Three different atoms in a one-dimensional trap

Atoms A, B and C of masses 1, 6 and 4 move on a continuous line, each in a harmonic trap with ħ = ω = 1. Pairs repel by gδ(x − x′), with g(AB) = 2, g(AC) = 1 and g(BC) = 1. E is the third level of even parity of the internal motion, without the centre of mass's ½.

Bounds are rounded outwards (lower ones down, upper ones up). Gaps come from the printed numbers.

In mass-scaled coordinates this is a plane oscillator, where a pair of reduced mass μ makes a δ line of strength γ = g√μ: 2√(6/7) = 1.8516 for AB, 1√(4/5) = 0.89443 for AC and 1√(12/5) = 1.5492 for BC. Each ordering fills a wedge of angle φ, with cos²φ = (6/7) × (4/5)/1² = 24/35 (34.10°) for BAC, cos²φ = (6/7) × (12/5)/6² = 2/35 (76.17°) for ABC and cos²φ = (4/5) × (12/5)/4² = 3/25 (69.73°) for ACB. Free levels are 1, 3, 3, 3, 5, 5, 5, 5, …, and hard cores on all three pairs give 3 + 180°/76.17° in ABC, so 3 ≤ E ≤ 5.364.

In the free states with (2, 0), (1, 1) and (0, 2) quanta along and across AB, √π V = 1.8516 × [[1, 0, 0], [0, 0, 0], [0, 0, 1/2]] + 0.89443 × [[0.5196, 0.3470, 0.3233], [0.3470, 0.6465, −0.0188], [0.3233, −0.0188, 0.3339]] + 1.5492 × [[0.4478, 0.1360, 0.0808], [0.1360, 0.1616, −0.3001], [0.0808, −0.3001, 0.8906]] ≈ [[3.010, 0.521, 0.414], [0.521, 0.829, −0.482], [0.414, −0.482, 2.604]], with eigenvalues 0.554, 2.603 and 3.286, so first order estimates 3 + 2.603/√π = 4.469.

Weinstein weakens each line by letting it act on only n Hermite modes. With G their free resolvent, each negative eigenvalue of 1/γ + G(ε) is a level lifted above ε. Take ε = 3.29 and the mode exp(−x²/2), which leaves 2.79 for the motion across. On one line G = Γ(−1.145)/2Γ(−0.645) = −0.85767. Between lines √π G = Σⱼ C(2j, j) 4⁻ʲ cos²ʲφ/(2j + 1 − ε):
AB and AC: −1/2.29 − (12/35)/0.29 + (216/1225)/1.71 + (864/8575)/3.71 + 0.0605/5.71 + …, so the whole series gives G = −0.82817
AB and BC: −1/2.29 − (1/35)/0.29 + (3/2450)/1.71 + (1/17150)/3.71 + 2.92×10⁻⁶/5.71 + …, so G = −0.30154
AC and BC: −1/2.29 − (3/50)/0.29 + (27/5000)/1.71 + 0.000540/3.71 + 5.67×10⁻⁵/5.71 + …, so G = −0.36123.
On AB, AC and BC, 1/γ + G = [[0.54006 − 0.85767, −0.82817, −0.30154], [−0.82817, 1.11803 − 0.85767, −0.36123], [−0.30154, −0.36123, 0.64550 − 0.85767]], with eigenvalues −1.13, −0.00043 and 0.864. Of four free levels under 3.29, two can stay, so E ≥ 3.29. At 3.34, [[−0.164, −0.723, −0.288], [−0.723, 0.414, −0.339], [−0.288, −0.339, −0.059]] lifts one of four, too few.

Rayleigh–Ritz with polynomials in each wedge's polar coordinates gives upper bounds. Gaps are relative to the shift from 3, about 1.04.
n | trial functions | lower | upper | gap | time
1 | hard cores | 3.29 | 5.37 | 200% | 0.14 s
2 | 19 | 3.98 | 4.12 | 13% | 0.16 s
4 | 61 | 4.0421 | 4.0445 | 0.23% | 0.20 s
8 | 127 | 4.04395 | 4.04445 | 0.048% | 0.33 s
16 | 271 | 4.04430 | 4.04445 | 0.014% | 0.65 s
32 | 433 | 4.044403 | 4.044449 | 0.0044% | 1.8 s
So 4.044403 ≤ E ≤ 4.044449. Eight modes give 3.600 without AB (whose trial ⟨V⟩ is 0.301), 3.818 without AC (whose trial ⟨V⟩ is 0.202) and 3.592 without BC (whose trial ⟨V⟩ is 0.223).

The same methods enclose the other low levels of this symmetry.
level | free | bounds (lower at n = 8) | all cores hard
lowest | 1 | [2.3264, 2.3278] | 1 + 180°/76.17° ≈ 3.363 in ABC
second | 3 | [3.191243, 3.191245] | 1 + 180°/69.73° ≈ 3.581 in ACB
fourth | 3 | [4.1836, 4.1865] | 3 + 180°/69.73° ≈ 5.581 in ACB
fifth | 5 | [5.169639, 5.169644] | 1 + 360°/76.17° ≈ 5.726 in ABC
sixth | 5 | [5.326765, 5.326783] | 1 + 360°/69.73° ≈ 6.163 in ACB

Scaling all couplings:
g(AB), g(AC), g(BC) | lower at n = 16 | upper
0.2, 0.1, 0.1 | 3.1414964 | 3.1414971
1, 0.5, 0.5 | 3.613783 | 3.613818
4, 2, 2 | 4.58145 | 4.58204
20, 10, 10 | 5.24224 | 5.24260